Weighted clusters for the spin-1/2 Heisenberg model in a field on the face-centred cubic lattice, h = 3

Spins 1/2 sit on the infinite face-centred cubic lattice. Its 3D cell has one site (A), and A(1,0,0) is A shifted by (1,0,0) cells. Each cell's six bonds are equivalent, with J = 1: A–A(1,0,0), A–A(0,1,0), A–A(0,0,1), A–A(1,−1,0), A–A(1,0,1), A–A(0,1,1).
H = Σ J Sᵢ·Sⱼ − h Σ Sᶻᵢ counts each bond once, with h = 3 and ħ = 1. Bound the ground-state energy per site, e.

Bounds are rounded outwards (lower ones down, upper ones up), and a tiny safety margin can shift even round values. Gaps and percentages come from the printed numbers.

Let c be the mean of ⟨S·S⟩ over the bonds and m that of ⟨Sᶻ⟩ over the sites. Then e = 6c − 3m. Let each bond take the field 0.25 |J| from each end. One bond splits by its total Sᶻ, with levels −0.75, 0.25, 0, 0.5. Term by term, e ≥ −6 × 0.75 = −4.5000.

Any state bounds e from above. These repeat a unit along the given cell vectors, perhaps with commuting or disjoint gates on top, so that interval arithmetic can evaluate them on the infinite lattice.
optimized unit | repeated by | e ≤
two unentangled spins | (1,0,0) (1,−1,1) (0,1,1) | −0.7812
two spins with 12 commuting gates exp(−iθSᶻSᶻ), one a bond, in local axes | (1,0,0) (1,−1,1) (0,1,1) | −0.9103
one 16-site cluster | (3,0,1) (1,−2,1) (0,2,2) | −0.8720
one 16-site cluster joined by four 4-site gates | (3,0,1) (1,−2,1) (0,2,2) | −0.9052

For Anderson's cluster bound, spread one cell's total couplings, 6 for c and −3 for m, over the matching terms in a cluster, to make an operator W. Averaged over its symmetry copies, ⟨W⟩ = e in the ground state, so e ≥ λ for its lowest eigenvalue λ. The weights can be tuned, and other terms added with weights that cancel over equivalent places, since neither changes that average. These are six of 49 clusters tried with tuned weights, each the best trade-off of bound and simplicity in its size range, except II, picked as a weaker contrast:
I, a triangle with two of its 22 neighbours: A, A(1,0,0), A(0,0,−1), A(0,1,0), A(0,−1,−1)
II, a square with two of its 26 neighbours: A, A(1,0,0), A(1,1,1), A(0,1,1), A(0,1,0), A(1,0,1)
III, a bond with five of its 18 neighbours: A, A(1,0,0), A(−1,0,0), A(0,1,0), A(0,0,−1), A(1,−1,0), A(1,0,1)
IV, a triangle with six of its 22 neighbours: A, A(1,0,0), A(0,0,−1), A(0,1,0), A(0,−1,−1), A(1,−1,0), A(1,−1,−1), A(1,0,1), A(1,0,−1)
V, A with eleven of its twelve neighbours: A, A(−1,0,0), A(0,1,1), A(0,−1,−1), A(0,−1,0), A(0,0,1), A(−1,1,0), A(−1,0,−1), A(0,1,0), A(0,0,−1), A(1,−1,0), A(1,0,1)
VI, A with its twelve neighbours: A, A(1,0,0), A(−1,0,0), A(0,1,0), A(0,−1,0), A(0,0,1), A(0,0,−1), A(1,−1,0), A(−1,1,0), A(1,0,1), A(−1,0,−1), A(0,1,1), A(0,−1,−1)

The table has certified lower bounds on e, with the number of free weights in brackets. The gap is from a row's best bound to the best trial state's energy, relative to that energy's magnitude, 0.9103.
cluster | sites | bonds | equal weights | tuned weights | added pair terms | added three-site terms | gap | seconds
I | 5 | 8 | −1.8001 | −1.4300 (7) | −1.4041 (15) | −1.3647 (28) | 50% | 0.2
II | 6 | 12 | −1.5001 | none free | none free | none free | 65% | 0.2
III | 7 | 12 | −1.8929 | −1.3293 (7) | −1.3082 (17) | −1.2814 (37) | 41% | 0.9
IV | 9 | 21 | −1.4678 | −1.2340 (16) | −1.2233 (50) | −1.1875 (198) | 30% | 7
V | 12 | 31 | −1.3852 | −1.1351 (13) | −1.1319 (49) | −1.1133 (261)* | 22% | 50
VI | 13 | 36 | −1.3489 | −1.1107 (2) | −1.1082 (4) | not run | 22% | 3
A * marks a search that stopped early. On VI, tuned weights close 54% of the gap from −1.3489 and added pair terms 0.57%. The 5 sites of I beat the 6 of II by 0.1354.

Number the sites of VI from 1 to 13. Each row's terms share its weight evenly.
for | terms | equal weight | mean in a ground state of that W | tuned weight
c | 1–2, 1–3, 1–4, 1–5, 1–6, 1–7, 1–8, 1–9, 1–10, 1–11, 1–12, 1–13 | 2 | −0.167 | 3.86
c | 2–4, 2–7, 2–8, 2–10, 3–5, 3–6, 3–9, 3–11, 4–7, 4–9, 4–12, 5–6, 5–8, 5–13, 6–10, 6–12, 7–11, 7–13, 8–10, 8–13, 9–11, 9–12, 10–12, 11–13 | 4 | −0.110 | 2.14
m | 1 | −3/13 | −0.357 | −1.1
m | 2, 3, 4, 5, 6, 7, 8, 9, 10, 11, 12, 13 | −36/13 | 0.238 | −1.9
Equal weights let m be −0.357 on site 1 but 0.238 on the equivalent site 2. Tuning gives these two terms the weights −1.1 and −0.16, and both means become 0.151 in a mixture of the tuned W's lowest states. For total Sᶻ = 1/2, 3/2, 5/2, 7/2, 9/2, W's lowest levels are −1.1038, −1.1106, −1.1108, −1.0987, −1.0934, and no other sector goes below the least of them. With these rounded weights, interval Cholesky factorization proves W ≥ −1.1108, so e ≥ −1.1108. The table's −1.1107 comes from a separate certificate, with the weights tuned to seven decimals.

That optimum still tells apart operators that the lattice makes equivalent. Added terms equalize the set below, the best of up to four tried, using one of the two further free weights.
added terms | mean beforehand | weight
Sᶻ₁Sᶻ₂, Sᶻ₁Sᶻ₄, Sᶻ₁Sᶻ₆, Sᶻ₁Sᶻ₈, Sᶻ₁Sᶻ₁₀, Sᶻ₁Sᶻ₁₂, Sᶻ₁Sᶻ₃, Sᶻ₁Sᶻ₅, Sᶻ₁Sᶻ₇, Sᶻ₁Sᶻ₉, Sᶻ₁Sᶻ₁₁, Sᶻ₁Sᶻ₁₃ | 0.001 | 0.064
Sᶻ₂Sᶻ₁₀, Sᶻ₃Sᶻ₅, Sᶻ₃Sᶻ₆, Sᶻ₃Sᶻ₉, Sᶻ₂Sᶻ₄, Sᶻ₄Sᶻ₁₂, Sᶻ₅Sᶻ₆, Sᶻ₅Sᶻ₈, Sᶻ₆Sᶻ₁₀, Sᶻ₆Sᶻ₁₂, Sᶻ₂Sᶻ₇, Sᶻ₄Sᶻ₇, Sᶻ₂Sᶻ₈, Sᶻ₈Sᶻ₁₀, Sᶻ₄Sᶻ₉, Sᶻ₉Sᶻ₁₂, Sᶻ₃Sᶻ₁₁, Sᶻ₇Sᶻ₁₁, Sᶻ₉Sᶻ₁₁, Sᶻ₁₁Sᶻ₁₃, Sᶻ₁₀Sᶻ₁₂, Sᶻ₅Sᶻ₁₃, Sᶻ₇Sᶻ₁₃, Sᶻ₈Sᶻ₁₃ | −0.038 | −0.064
The four earlier weights are now 3.831, 2.169, −1.115, −1.885. With this rounding, W ≥ −1.1084, so e ≥ −1.1084, a gain of 0.0024. The table's −1.1082 comes from a separate certificate, with all four free weights tuned to seven decimals.

The best lower bound is the table's entry for VI with added pair terms, whose certificate isn't printed. So −1.1082 ≤ e ≤ −0.9103, which is 0.1291 to 0.3270 below the unentangled state's −0.7812. Diagonalizing 15 sites with periods (2,1,2) (2,−2,−1) (1,1,−1) gives an uncertified −0.8333, which the upper bound rules out for the infinite lattice.
uncertified mean | optimum of cluster VI | best trial state | difference × coefficient in e
c | −0.1071 | −0.0722 | 0.2094
m | 0.1553 | 0.1591 | −0.0114
The last column adds up to 0.1980, which differs from cluster VI's gap of 0.1979 owing to rounding.

Retuning cluster V, without added terms, at other values of h gives these bounds, beside its uncertified means:
h | e ≥ | c | m
0 | −0.9065 | −0.15 | 0.00
1 | −0.9343 | −0.15 | 0.05
2 | −1.0103 | −0.14 | 0.10
4 | −1.3189 | −0.09 | 0.20
5 | −1.5437 | −0.04 | 0.27
7 | −2.1499 | 0.03 | 0.33
Used as a trial state at another h, the original ground state has energy e + (−m)(h − 3), which can't be below that row's bound. Since e ≤ −0.9103, h = 7 gives m ≤ (−2.1499 + 0.9103)/(−4) ≤ 0.310 and h = 0 gives m ≥ (−0.9065 + 0.9103)/3 ≥ 0.001.